Thermal correlation of the spin-½ XY ferromagnet on the ruby lattice at T = 6

The infinite ruby lattice has sites A to F in each cell (x,y). The bonds are A–B, A–C, A–D(−1,0), A–E(0,−1), B–C, B–D, B–F(0,−1), C–E, C–F(−1,0), D–E, D–F, E–F and their translates, where a bare letter means cell 0. Each site has Pauli matrices X, Y, Z, and H is the sum of −XᵢXⱼ − YᵢYⱼ over bonds. Bound ⟨X₁X₂⟩, where spin 1 is on A and spin 2 is on B, in any equilibrium state at temperature T = 6 that has all of H's symmetries.

Bounds are rounded outwards (lower ones down, upper ones up), unless marked "about". Gaps come from the printed numbers.

In equilibrium no local operator a can lower the free energy, which gives the energy–entropy balance ⟨a†[H,a]⟩/T ≥ ⟨a†a⟩ ln(⟨a†a⟩/⟨aa†⟩). The right side is convex, and so at least its tangent (1 + t)⟨a†a⟩ − c⟨aa†⟩ whenever c ≥ eᵗ.

Number the nearby sites 3 = C, 4 = D(−1,0), 5 = E(0,−1), 6 = D, 7 = F(0,−1). Then [H, X₁] = 2iZ₁Y₂ + 2iZ₁Y₃ + 2iZ₁Y₄ + 2iZ₁Y₅ and [H, Z₁] = 2iY₁X₂ − 2iX₁Y₂ + 2iY₁X₃ − 2iX₁Y₃ + 2iY₁X₄ − 2iX₁Y₄ + 2iY₁X₅ − 2iX₁Y₅, and so on. Symmetry, with complex conjugation, reduces the averages needed below to m₁ = ⟨X₁X₂⟩, m₂ = ⟨Z₁Z₂⟩, m₃ = ⟨X₁X₄⟩, m₄ = ⟨X₂X₄⟩ and m₅ = ⟨X₂X₅⟩. Each inequality is scaled to whole numbers.

For a lower bound:
a = Z₂ − iX₁Y₂ + iY₁X₂ − Z₁ has ⟨a†a⟩ = 4 − 8m₁ − 4m₂, ⟨aa†⟩ = 4 + 8m₁ − 4m₂ and ⟨a†[H,a]⟩ = −16 + 32m₁ + 16m₂ + 32m₃ − 16m₄ − 16m₅, and with t = 1, c = 11/4 gives 1 + 130m₁ − m₂ + 16m₃ − 8m₄ − 8m₅ ≥ 0.
The positive operator (1 + X₂X₅)(1 − X₁X₅) gives 1 − m₁ − m₃ + m₅ ≥ 0.
The positive operator (1 + X₂X₄)(1 − X₁X₄) gives 1 − m₁ − m₃ + m₄ ≥ 0.
Added with weights 1, 8, 8, these make 17 + 114m₁ − m₂ ≥ 0. As no m exceeds 1 in size, m₁ ≥ −3/19, about −0.158.

For an upper bound:
a = Z₂ + iX₁Y₂ − iY₁X₂ − Z₁ has ⟨a†a⟩ = 4 + 8m₁ − 4m₂, ⟨aa†⟩ = 4 − 8m₁ − 4m₂ and ⟨a†[H,a]⟩ = 16 + 64m₁ − 16m₂ + 32m₃ + 16m₄ + 16m₅, and with t = 2, c = 15/2 gives 31 − 110m₁ − 31m₂ + 8m₃ + 4m₄ + 4m₅ ≥ 0.
The positive operator (1 + Z₂Z₃)(1 + Z₁Z₃) gives 1 + 3m₂ ≥ 0.
Added with weights 1, 10, these make 41 − 110m₁ − m₂ + 8m₃ + 4m₄ + 4m₅ ≥ 0. As no m exceeds 1 in size, m₁ ≤ 29/55, about 0.527.

Imposing this for every a on k connected sites, at 12 equally spaced t up to ±1.1, with stationarity and positive density matrices on k + 1 sites, is a semidefinite program. Gaps are relative to a 14-site cluster's uncertified 0.19.
k | shapes of k sites | unknown averages | m₁ ≥ | m₁ ≤ | gap | time
1 | 1 | 4 | −1.000 | 1.000 | 1053% | 0.1 s
2 | 2 | 10 | 0.009 | 0.411 | 212% | 0.2 s
3 | 4 | 121 | 0.074 | 0.324 | 132% | 4 s

At k = 3, the range is [−0.334, 0.667] without the balance inequalities, [0.039, 0.667] with only the negative t, [0.063, 0.325] with only the positive t, and [0.073, 0.362] with four t up to ±0.9. Leaving out stationarity changes neither end by as much as 0.001. At other temperatures, with the t spaced to suit, it is [0.037, 0.050] at T = 24, [0.063, 0.119] at T = 12, [0.026, 0.644] at T = 3 and [−0.079, 0.664] at T = 3/2.